The best shape of cluster for the two-orbital Kanamori model on the checkerboard lattice at n = 3/2

Spin-½ electrons move on an infinite two-dimensional lattice with sites A and B in each cell. Each site i also has a second orbital, labelled i′. Each cell's bonds, with the far end's cell offset in brackets, are of two types:
  α (sides): A–B, A–B(1,0), B–A(0,1), A–B(1,−1)
  β (diagonals): A–A(1,0), B–B(0,1)
Each site has six bonds.

  H = Σ_bonds [−t T_ij − t′ T_i′j′] + Σ_sites [U d_i + U₂ d_i′ + ε′ n_i′ + U′ n_i n_i′ − J_H(2 S_i·S_i′ + (1/2) n_i n_i′ − P_ii′)],

with T_ij = Σ_σ (c†_iσ c_jσ + h.c.), n_i = n_i↑ + n_i↓, d_i = n_i↑ n_i↓, S_i the spin at i and P_ij = c†_i↑ c†_i↓ c_j↓ c_j↑ + h.c. Here t = 1, t′ = 1, U = 8, U₂ = 8, ε′ = 2, U′ = 4 and J_H = 2. There are n = 3/2 electrons per site, or 3 per cell, and e is the ground-state energy per site.

Which of these clusters of four sites gives the highest lower bound on e? Sites are named by position, so B10 is site B of cell (1,0).
  (a) A00 B00 B01 B02
  (b) A00 B00 A01 B01
  (c) A01 B01 B10 B11
  (d) A01 B10 A11 B11

Bounds are rounded outwards (lower ones down, upper ones up), and a tiny safety margin can shift even round values. Gaps come from the printed numbers.

Averaging a ground state over the lattice's symmetries keeps its energy and gives equivalent terms equal means. All sites are equivalent. So if a cluster operator h has the same total coefficient, for each type of term, as one cell of H − μ Σ (n_i + n_i′), then 2e − 3μ = ⟨h⟩, which is at least the lowest level λ of h over all sectors of particle number and Sᶻ. Each bound has its own best μ, and a cluster's means refer to a mixture of the lowest states of h with the right density. A cell has four α bonds and two β bonds, so with the sites numbered as listed, equal weights are:
cluster | bonds | shape | weight of a bond (α, β) | of a site
(a) | α 12, β 23 34 | path | 4, 1 | 1/2
(b) | α 12 23 34, β 24 | triangle, one dangling site | 4/3, 2 | 1/2
(c) | α 12 13 14, β 34 | triangle, one dangling site | 4/3, 2 | 1/2
(d) | α 12 14 23 34, β 13 24 | complete graph | 1, 1 | 1/2

Upper bounds come from trial states. Uncorrelated sites, filled at random so as to minimize just the on-site terms, have energy 2. A Hartree–Fock state in a doubled cell (local spins up to 0.45 per orbital, hardly any net spin) gives e ≤ 0.4210. Separate strips holding 2/3 of the bonds, in matrix-product states of bond dimension 50, give e ≤ 0.5511. A gap is the distance from a lower bound to 0.4210, relative to the energy 2 − 0.4210 = 1.5790 gained over the uncorrelated sites.

Each bound is at its best μ. N lists the particle numbers in one optimal mixture, with uncertified probabilities.
cluster | equal weights | optimized weights | gap | N | seconds
(a) | −4.5736 | −3.4965 | 248% | 5 (0.12), 6 (0.76), 7 (0.12) | 36
(b) | −2.8075 | −2.1830 | 165% | 5 (0.01), 6 (0.98), 7 (0.01) | 26
(c) | −2.9055 | −2.5753 | 190% | 5 (0.057), 6 (0.913), 8 (0.026), others (0.004) | 8
(d) | −1.3693 | −1.3693 | 113% | 6 | 3

Cluster (d) is best either way. Here a cluster with more bonds always gives the better optimized bound. Reweighting helps (a) most, by 1.0771.

The weights of (a), at μ = 2.63, round to
  h = −4 T_12 − 4 T_1′2′ − 1.83 T_23 − 0.17 T_34 − 1.29 T_2′3′ − 0.71 T_3′4′ + 1.46 P_11′ + 1.99 P_22′ + 0.48 P_33′ + 0.07 P_44′ − 2.86 S_1·S_1′ − 4.19 S_2·S_2′ − S_3·S_3′ + 0.05 S_4·S_4′ + 5.34 d_1 + 8.84 d_2 + 1.7 d_3 + 0.12 d_4 + 5.28 d_1′ + 8.4 d_2′ + 2.04 d_3′ + 0.28 d_4′ + 1.92 n_1 n_1′ + 3.35 n_2 n_2′ + 0.77 n_3 n_3′ − 0.04 n_4 n_4′ − 0.01 n_1′ − 1.03 n_2′ − 0.43 n_3′ + 0.21 n_4′ − 1.29 n_1 − 2.73 n_2 − 1.28 n_3 + 0.04 n_4.
With 0, 1, 2, … electrons the lowest levels are about 0.00, −6.47, −10.51, −13.40, −14.76, −14.878, −14.886, −14.886, −14.66, −14.29, −12.98, −10.84, −7.43, 1.65, 12.62, 26.57, 42.96. The proved minimum gives e ≥ [−14.8862 + 2.63 × 3]/2 = −3.4981. A separate certificate, not shown, has less rounded coefficients, and its own minimum over all particle numbers gives −3.4965.

The weights of (b), at μ = 4.89, round to
  h = −1.38 T_12 − 1.79 T_23 − 0.83 T_34 − 1.98 T_1′2′ − 1.77 T_2′3′ − 0.25 T_3′4′ − 2 T_24 − 2 T_2′4′ + 0.3 P_11′ + 2.08 P_22′ + 0.74 P_33′ + 0.88 P_44′ − 0.03 S_1·S_1′ − 5.23 S_2·S_2′ − 1.12 S_3·S_3′ − 1.62 S_4·S_4′ + 0.38 d_1 + 9.22 d_2 + 2.59 d_3 + 3.81 d_4 + 1.27 d_1′ + 9.91 d_2′ + 1.84 d_3′ + 2.98 d_4′ − 0.07 n_1 n_1′ + 4.1 n_2 n_2′ + 0.65 n_3 n_3′ + 1.32 n_4 n_4′ + 0.12 n_1′ − 3.34 n_2′ − 0.88 n_3′ − 1.68 n_4′ + 0.24 n_1 − 5.62 n_2 − 1.69 n_3 − 2.71 n_4.
The levels are about 0.00, −7.50, −12.46, −16.28, −18.83, −19.035, −19.040, −19.040, −18.69, −18.04, −16.69, −14.23, −11.41, −6.96, −1.04, 9.27, 24.88. The proved minimum gives e ≥ [−19.0404 + 4.89 × 3]/2 = −2.1852. A separate certificate with less rounded coefficients gives −2.1830.

For (d) the weights, at μ = 5.92, round to
  h = −4(T_12 + T_14 + T_23 + T_34)/4 − 4(T_1′2′ + T_1′4′ + T_2′3′ + T_3′4′)/4 − 2(T_13 + T_24)/2 − 2(T_1′3′ + T_2′4′)/2 + 4(P_11′ + P_22′ + P_33′ + P_44′)/4 − 8(S_1·S_1′ + S_2·S_2′ + S_3·S_3′ + S_4·S_4′)/4 + 16(d_1 + d_2 + d_3 + d_4)/4 + 16(d_1′ + d_2′ + d_3′ + d_4′)/4 + 6(n_1 n_1′ + n_2 n_2′ + n_3 n_3′ + n_4 n_4′)/4 − 7.84(n_1′ + n_2′ + n_3′ + n_4′)/4 − 11.84(n_1 + n_2 + n_3 + n_4)/4.
The levels are about 0.00, −5.96, −11.23, −15.54, −19.14, −19.80, −20.498, −19.78, −19.14, −17.05, −14.37, −10.11, −5.81, −1.48, 4.56, 10.60, 16.64. The proved minimum gives e ≥ [−20.4985 + 5.92 × 3]/2 ≥ −1.3693.

The gap 1.7903 of (d) splits among the terms of H by the difference of their uncertified means:
term | coefficient per site | mean in the bound | in the best trial state | part of the gap
T_ij on α bonds | −2 | 0.35974 | 0.23085 | 0.2578
T_i′j′ on α bonds | −2 | 0.93228 | 0.53366 | 0.7972
T_ij on β bonds | −1 | 0.89315 | 0.42488 | 0.4683
T_i′j′ on β bonds | −1 | 0.91341 | 0.43122 | 0.4822
d_i | 8 | 0.07410 | 0.04988 | −0.1938
n_i n_i′ | 3 | 0.48031 | 0.50000 | 0.0591
S_i·S_i′ | −4 | 0.05566 | 0.08163 | −0.1039
Three smaller terms, not listed, make up 0.0233. These approximate parts add up to 1.7902.

Two shapes can share H, each adding its own λ. Pairing (d) with (b) gains nothing at this precision. No other pair was tried.

Result: −1.3693 ≤ e ≤ 0.4210, a gap of 113%. The lower bound comes from cluster (d), as worked above.

With U, U₂, U′ and J_H set to zero, the optimized bounds become (a) −6.7174, (b) −5.2165, (c) −5.6927 and (d) −4.0001, so the lead is unchanged.